A ±J spin glass on the square-octagon lattice, repeating every 36 sites

The infinite square-octagon lattice consists of the integer points (x, y) with exactly one coordinate divisible by 3, with metric R² = x² + y². Spins σ = ±1 have H = −Σ J σσ′, with bonds on the pairs at R² = 1 and those at 2. The couplings have periods (9,0) and (0,9). A cell's sites are a (1,0), b (2,0), c (4,0), d (5,0), e (7,0), f (8,0), g (0,1), h (3,1), i (6,1), j (0,2), k (3,2), l (6,2), m (1,3), n (2,3), o (4,3), p (5,3), q (7,3), r (8,3), s (0,4), t (3,4), u (6,4), v (0,5), w (3,5), x (6,5), y (1,6), z (2,6), A (4,6), B (5,6), C (7,6), D (8,6), F (0,7), G (3,7), K (6,7), L (0,8), M (3,8), N (6,8). Two letters name a bond, which may cross into the next cell. Unless listed, J = 1.

Sample 1: J = −1 on bh, cM, ei, eN, il, lp, lq, qu, rs, tw, vD, wz, xC, yz, yF, AG, FL, GM.
Sample 2: J = −1 on cd, di, jm, sv.
Sample 3: J = −1 on ab, bh, cM, dN, fg, gj, jr, ms, sv, ux, wz, wA, xC.
Sample 4: J = −1 on hk, ko, lq, nt, qu, xB, yF, AB, CK, FL, GM.

Bound each sample's ground-state energy per cell, E₀, over all configurations of the infinite lattice.

Per cell, E = −S + 2W, where S is the sum of the strengths |J|, and W is that sum over the broken (positive) terms. A loop with a negative product of J is frustrated: it must break a bond. If such loops are weighted so that those through each term add to at most its strength, their total weight is at most W. Those tried here repeat no letter, and loops must close in the infinite lattice.

Sample 1 has S = 54. Its shortest candidates have 4 terms (jmsr, lpuq, xBKC), and the best weights give W ≥ 3. Breaking jm, lp, xB in every cell would pay for these, but gives cdNKBAGM no break. Allowing up to 8 terms (8 candidates) gives 4.
The certificate puts weight 1/2 on jmsr, lpuq, xBKC, abhknmjg, cdNKBAGM, efgjrqli, mntwzyvs, opuxBAwt. So E₀ ≥ −54 + 2·4 = −46.
Setting σ = +1 only on a, b, e, f, g, l, s, u, v, w, x, y, A, B, L, M breaks gj, ms, pu, BK, so W = 4 and E₀ = −46. The shortest loops proved 75% of W.

Sample 2 has S = 54. Its shortest candidates have 4 terms (dieN, jmsr), and the best weights give W ≥ 2. Breaking di, jm in every cell would pay for these, but gives cdNKBAGM no break. Allowing up to 8 terms (6 candidates) gives 3.
The certificate puts weight 1 on dieN, abhknmjg, qrsvDCxu. So E₀ ≥ −54 + 2·3 = −48.
Setting σ = +1 only on d, m, s breaks dN, mn, rs, so W = 3 and E₀ = −48. The shortest loops proved 67% of W.

Sample 3 has S = 54. Its shortest candidates have 4 terms (agfL, dieN, xBKC), and the best weights give W ≥ 3. Breaking ag, di, xB in every cell would pay for these, but gives abMGzyFL no break. Allowing up to 8 terms (8 candidates) gives 4.
The certificate puts weight 1 on agfL, dieN, xBKC, mntwzyvs. So E₀ ≥ −54 + 2·4 = −46.
Setting σ = −1 only on a, c, d, g, h, i, k, l, n, o, p, q, r, s, t, u, w breaks aL, ei, mn, xC, so W = 4 and E₀ = −46. The shortest loops proved 75% of W.

Sample 4 has S = 54. Its shortest candidate has 4 terms (vyFD), and the best weights give W ≥ 1. Breaking vy in every cell would pay for it, but gives abMGzyFL no break. Allowing up to 8 terms (6 candidates) gives 3.
The certificate puts weight 1/2 on vyFD, abMGzyFL, abhknmjg, efgjrqli, mntwzyvs, qrsvDCxu. So E₀ ≥ −54 + 2·3 = −48.
Setting σ = +1 only on j, k, m, n, q, r, s, B, K, L, M, N, and reversing all spins with each step of (0,9), breaks gj, sv, yF, so W = 3 and E₀ = −48. The shortest loops proved 33% of W.

All this took 3 s.